Bounds from closed walks for the Hubbard model on a chain with four-rings, hexagons and six sites per cell at n = 1

Spin-½ electrons move on an infinite one-dimensional lattice with sites A, B, C, D, E and F in each cell. Each cell's bonds, with the far end's cell offset in brackets, are of four types:
  α: A–B, F–D(1), with t = 1
  β: A–D, F–B(1), with t = 1
  γ: B–C, B–E, C–D, D–E, with t = 1
  δ: B–F, D–A(1), with t = 0.5
Coordination numbers are 3 for A and F, 5 for B and D, and 2 for C and E.

  H = −Σ_bonds t T_ij + Σ_sites U d_i,

with T_ij = Σ_σ (c†_iσ c_jσ + h.c.), n_i = n_i↑ + n_i↓ and d_i = n_i↑ n_i↓. Here U = 16. There is n = 1 electron per site, and e is the ground-state energy per site. What do closed walks prove about e and ⟨d⟩?

Bounds are rounded outwards (lower ones down, upper ones up). Gaps come from the printed bounds, as does the percentage after “at least”, which is rounded down.

The Langer–Mattis bound. The lattice is bipartite, with A, C, E and F on one side and B and D on the other, so averaging over particle–hole conjugation makes every ⟨n_iσ⟩ = ½. Then b_iσ = (2n_i,−σ − 1)c_iσ has {b, b†} = 1 and ⟨{c, b†}⟩ = 0, so c and b obey Pauli's principle as two orbitals would. Since d = (c†b + b†c)/4 + n_σ/2, H is quadratic in them apart from U/4 per site, and a level ε of the hopping matrix gives the block [[ε, 2], [2, 0]] for each spin. Filling the negative levels gives
  e ≥ 4 − avg √(ε² + 16),
where avg is the mean over that matrix's spectrum. The Fermi sea in a staggered magnetic field ±Δ has ⟨d_i⟩ = ¼ − m_i², m_i being its staggered shift of ⟨n_i↑⟩. With |U|m² ≥ 2Δm − Δ²/|U|,
  e ≤ 4 + Δ²/16 − avg √(ε² + Δ²).

At wave number k the levels solve ε⁶ − (8.5 + 2 cos k)ε⁴ + (2.0625 + 0.5 cos k)ε² = 0. Let w count the walks of j steps to each site, weighted by the product of their t. Then Σw², averaged over the start, is M_2j = avg ε^2j.
  From A (and likewise F), by j:
    1: 1 on B, D; 0.5 on D(−1). Σw² = 2.25.
    2: 2.25 on A; 2 on F(−1), C, E; 0.5 on F(−2), A(−1), C(−1), E(−1), F, A(1). Σw² = 18.5625.
    3: 8.5 on B, D; 3.125 on D(−1); 3 on B(−1); 1 on B(1), D(1); 0.25 on B(−2), D(−2). Σw² ≈ 165.39.
    4: 18.5625 on A; 18.5 on F(−1); 17 on C, E; 6.25 on F(−2), A(−1), F, A(1); 6.125 on C(−1), E(−1); 2 on C(1), E(1); 0.5 on F(−3), A(−2), C(−2), E(−2), F(1), A(2). Σw² ≈ 1505.6.
  From B (and likewise D), by j:
    1: 1 on F(−1), A, C, E; 0.5 on F. Σw² = 4.25.
    2: 4.25 on B; 4 on D; 0.5 on B(−1), D(−1), B(1), D(1). Σw² = 35.0625.
    3: 8.5 on F(−1), A; 8.25 on C, E; 3.125 on F; 3 on A(1); 1 on F(−2), A(−1), C(−1), E(−1), C(1), E(1); 0.25 on F(1), A(2). Σw² ≈ 305.52.
    4: 35.0625 on B; 35 on D; 8.25 on B(−1), D(−1), B(1), D(1); 0.5 on B(−2), D(−2), B(2), D(2). Σw² ≈ 2727.6.
  From C (and likewise E), by j:
    1: 1 on B, D. Σw² = 2.
    2: 2 on F(−1), A, C, E; 0.5 on F, A(1). Σw² = 16.5.
    3: 8.25 on B, D; 1 on B(−1), D(−1), B(1), D(1). Σw² = 140.125.
    4: 17 on F(−1), A; 16.5 on C, E; 6.125 on F, A(1); 2 on F(−2), A(−1), C(−1), E(−1), C(1), E(1); 0.5 on F(1), A(2). Σw² ≈ 1222.0.
    5: 70.0625 on B, D; 16.5 on B(−1), D(−1), B(1), D(1); 1 on B(−2), D(−2), B(2), D(2). Σw² ≈ 10911.
Carried on to j = 6, this gives M_2 = (2 × 2.25 + 2 × 4.25 + 2 × 2)/6 = 17/6, M_4 = (2 × 18.5625 + 2 × 35.0625 + 2 × 16.5)/6 = 23.375, M_6 = 19553/96, M_8 ≈ 1818.4, M_10 ≈ 16565 and M_12 ≈ 153470. Numbers marked ≈ are rounded from exact fractions, which the later steps use.

In x = ε², the square root has negative even derivatives and positive odd ones. So Gauss's quadrature overestimates its mean, and Radau's, with an extra node at x = 0, underestimates it.
  One Gauss node, at M_2: e ≥ 4 − √(17/6 + 16) ≥ −0.3398.
  One Radau node, at M_4/M_2 = 8.25 with weight M_2²/M_4 = 34/99, and Δ = 7.8: 4 + 3.8025 − (65/99) × 7.8 − (34/99)√(8.25 + 60.84) gives e ≤ −0.1733.
More nodes are zeros of the orthogonal polynomials P_(j+1) = εP_j − a_j P_(j−1), with a_j = 17/6, 65/12, 12/17, 16753/4420, ≈3.9881, ≈0.53352. An equation with ≈ has rounded coefficients, and the nodes solve the exact one. Each sum is of weight × square root, and its bound is certified from unrounded values.
  Gauss, to M_6: 68x² − 609x + 136 = 0 at 0.22918 and 8.72670; 0.69354 × 4.02855 + 0.30646 × 4.97259 ≈ 4.31786, so e ≥ −0.3179.
  Radau, to M_8, Δ = 7.8: 17680x² − 225352x + 588209 = 0 at 3.66266 and 9.08350; 0.61710 × 7.80000 + 0.11894 × 8.03135 + 0.26396 × 8.36203 ≈ 7.97587, so e ≤ −0.1733.
  Gauss, to M_10: x³ − 16.734x² + 68.986x − 7.9761 ≈ 0 at 0.11903, 6.89075 and 9.72445; 0.66580 × 4.01485 + 0.17496 × 4.78443 + 0.15924 × 5.07193 ≈ 4.31783, so e ≥ −0.3179.
  Radau, to M_12, Δ = 7.8: x³ − 17.268x² + 75.787x − 25.726 ≈ 0 at 0.36998, 7.08924 and 9.80854; 0.42577 × 7.80000 + 0.24325 × 7.82368 + 0.18500 × 8.24192 + 0.14598 × 8.40527 ≈ 7.97587, so e ≤ −0.1733.
Walks of 16, 24 or 32 steps give −0.3179 ≤ e ≤ −0.1733, in <0.1 s. By Radau's rule the lower formula is at most −0.3178.

Anderson's bound instead spreads one cell of H − μN over equivalent terms of an operator h on the sites B0 F0 B1 C1 D1 E1, numbered from 1, and takes its lowest level over all particle numbers. Sites are named by position, so B1 is site B of cell 1. The best weights, at μ = 8, round to
  h = −2 T_25 − 2 T_23 − 2(T_34 + T_36)/2 − 2(T_45 + T_56)/2 − T_12 + 32 d_2 − 0.15 d_1 + 16.07 d_3 + 16.08 d_5 + 32(d_4 + d_6)/2 − 16 n_2 + 0.08 n_1 − 8.04 n_3 − 8.04 n_5 − 16(n_4 + n_6)/2.
With 0, 1, 2, … electrons the lowest levels are about 0.00, −17.00, −27.51, −35.75, −42.86, −49.666, −49.660, −49.656, −42.85, −35.74, −27.51, −17.00, 0.00. The proved minimum gives e ≥ [−49.6656 + 8 × 6]/6 = −0.2776. A separate certificate, not shown, has less rounded coefficients, and its own minimum over all particle numbers gives −0.2767.
Below, U varies, and the best bounds' gap is relative to |upper bound|.
U | Langer–Mattis | cluster | upper bound | gap
4 | −0.7169 | −0.7842 | −0.5456 | 31%
8 | −0.5186 | −0.5010 | −0.3271 | 53%
16 | −0.3179 | −0.2767 | −0.1733 | 60%
32 | −0.1718 | −0.1426 | −0.0880 | 62%
64 | −0.0879 | −0.0719 | −0.0441 | 63%
The cluster is better at U = 8, 16, 32 and 64. At large U the two formulas tend to −(17/3)/|U| and −(17/6)/|U|.

At U = 16, a matrix-product state of bond dimension 100 improves the upper bound to −0.2070, so at least 23% of the gap between the two 32-step bounds lies on the upper side. Thus −0.2767 ≤ e ≤ −0.2070. The lower bound comes from the separate certificate for the cluster. Since e is concave in U with slope ⟨d⟩, the chord to U = 32 gives ⟨d⟩ ≥ (−0.1426 + 0.2070)/16 ≥ 0.004, and that to U = 8 gives ⟨d⟩ ≤ (−0.2070 + 0.5010)/8 ≤ 0.037. Uncertified, the lower formula's slope is 0.016, and the best trial state has 0.012.